The order of the low levels of BeHeH⁵⁺ (line with spacings R and 2R, R = 1 bohr)

Two electrons move in the continuum around fixed nuclei: He, H and Be lie on a line in that order, with spacings R and 2R, where R = 1. In atomic units Ĥ = h₁ + h₂ + 1/r₁₂, with h = −∇²/2 − 2/r_He − 1/r_H − 4/r_Be. Energies omit the nuclear repulsion, 2/1 + 4/2 + 8/3 ≈ 6.667. The point group is C∞v, of whose rotations about the z axis only multiples of 45° are used to sort the states. Levels are numbered 1¹Σ⁺, 2¹Σ⁺, … in each sector. How much of their order can be proved?

Bounds are rounded outwards (lower ones down, upper ones up). Gaps come from the printed numbers.

The states of h below −1.63 are counted by the eigenvalues above 1 of its Birman–Schwinger kernel. Expanding that in 1518 Sturmians, with a bound on the rest, shows that eigenvalue number 18 is at most 0.977, so there are only 17: 7×σ + 4×π + δ. Gaussian orbitals |i⟩ approximate those, and 5×σ + 2×π more allow for correlation. Bounds on their residuals prove h ≥ Σ eᵢ|i⟩⟨i| − 1.63(1 − P), where P projects on all 26. These are the main ones used below, with their radius about the centre of charge, their mean inverse distance from each kind of centre (which shows where they sit) and their e:

orbital | √⟨r²⟩ | ⟨1/r_He⟩ | ⟨1/r_H⟩ | ⟨1/r_Be⟩ | e
1σ | 1.21 | 0.33 | 0.50 | 4.00 | −9.176
2σ | 1.67 | 1.73 | 1.31 | 0.42 | −4.541
3σ | 1.39 | 0.88 | 0.87 | 0.84 | −3.588
1π | 1.62 | 0.36 | 0.52 | 0.99 | −3.148
4σ | 2.2 | 0.27 | 0.37 | 1.04 | −2.900
5σ | 1.8 | 0.84 | 1.04 | 0.70 | −2.442
2π | 2.0 | 0.64 | 0.69 | 0.49 | −2.405

Without repulsion a configuration has its bare energy, the sum of its e. A state with an electron outside P is only known to lie above −9.176 − 1.63 = −10.806, a ceiling on every bound from these orbitals. Bazley's projection restores part of the repulsion: by Cauchy–Schwarz, 1/r₁₂ is at least the operator that is (Q r₁₂ Q)⁻¹ on a set Q of configurations and 0 elsewhere, so that replacement lowers every level. Here Q holds all 676 products, and the true Ĥ in the same space gives upper bounds (9.2 s). Each gap is relative to the level's distance below the one-electron ion at −9.169.

level | leading configuration (uncertified) | its bare energy | lower | upper | gap
1¹Σ⁺ | (1σ)² 98% | −9.176 − 9.176 = −18.352 | −16.234 | −15.978 | 3.8%
1³Σ⁺ | 1σ 2σ 98% | −9.176 − 4.541 = −13.717 | −13.322 | −13.305 | 0.41%
2¹Σ⁺ | 1σ 2σ 98% | −9.176 − 4.541 = −13.717 | −13.320 | −13.302 | 0.44%
2³Σ⁺ | 1σ 3σ 94% | −9.176 − 3.588 = −12.764 | −12.098 | −12.077 | 0.72%
3¹Σ⁺ | 1σ 3σ 90% | −9.176 − 3.588 = −12.764 | −12.047 | −12.008 | 1.4%
1³Π | 1σ 1π 87% | −9.176 − 3.148 = −12.324 | −11.542 | −11.515 | 1.2%
1¹Π | 1σ 1π 78% | −9.176 − 3.148 = −12.324 | −11.503 | −11.464 | 1.7%
3³Σ⁺ | 1σ 4σ 91% | −9.176 − 2.900 = −12.076 | −11.323 | −11.270 | 2.5%
4¹Σ⁺ | 1σ 4σ 80% | −9.176 − 2.900 = −12.076 | −11.253 | −11.144 | 5.5%
2³Π | 1σ 2π 84% | −9.176 − 2.405 = −11.581 | −11.114 | −11.083 | 1.6%
2¹Π | 1σ 2π 75% | −9.176 − 2.405 = −11.581 | −11.090 | −11.043 | 2.5%
4³Σ⁺ | 1σ 5σ 69% | −9.176 − 2.442 = −11.618 | −11.038 | −10.994 | 2.4%
5¹Σ⁺ | 1σ 5σ 48% | −9.176 − 2.442 = −11.618 | −11.007 | −10.948 | 3.3%

The same calculation puts every other level at −10.813 or above, so exactly 5·1 + 2·2 + 4·3 + 2·6 = 33 states lie lower, counting each level's spin and spatial degeneracy. The proved order is 1¹Σ⁺ < {1³Σ⁺, 2¹Σ⁺} < 2³Σ⁺ < 3¹Σ⁺ < 1³Π < 1¹Π < 3³Σ⁺ < 4¹Σ⁺ < {2³Π, 2¹Π} < {4³Σ⁺, 5¹Σ⁺}, with overlapping enclosures in braces. Repulsion puts 2¹Π below 4³Σ⁺, although 1σ 2π starts 0.037 above 1σ 5σ.

Separate Temple–Lehmann bounds with correlated Gaussians narrow 1¹Σ⁺ to [−15.9954327, −15.9954196], 1³Σ⁺ to [−13.3062803, −13.3062030], 2¹Σ⁺ to [−13.30370, −13.30343] and 1³Π to [−11.52143, −11.52009]. That sharpens the order to 1¹Σ⁺ < 1³Σ⁺ < 2¹Σ⁺ < 2³Σ⁺ < 3¹Σ⁺ < 1³Π < 1¹Π < 3³Σ⁺ < 4¹Σ⁺ < {2³Π, 2¹Π} < {4³Σ⁺, 5¹Σ⁺}.

Where one configuration makes up at least half of both a triplet and a singlet of the same symmetry, the best of these enclosures test Hund's rule. The means are those of the pure configuration in each spin:

configuration | levels | ⟨r₁₂⟩ | ⟨1/r₁₂⟩ | singlet − triplet | lower level
1σ 2σ | 1³Σ⁺, 2¹Σ⁺ | 2.65, 2.65 | 0.411, 0.418 | [0.0025030, 0.0028503] | triplet
1σ 3σ | 2³Σ⁺, 3¹Σ⁺ | 1.79, 1.76 | 0.724, 0.838 | [0.030, 0.090] | triplet
1σ 1π | 1³Π, 1¹Π | 1.37, 1.30 | 0.892, 1.02 | [0.01709, 0.05743] | triplet
1σ 4σ | 3³Σ⁺, 4¹Σ⁺ | 1.43, 1.38 | 0.839, 1.01 | [0.017, 0.179] | triplet
1σ 2π | 2³Π, 2¹Π | 2.56, 2.55 | 0.474, 0.499 | [−0.007, 0.071] | undecided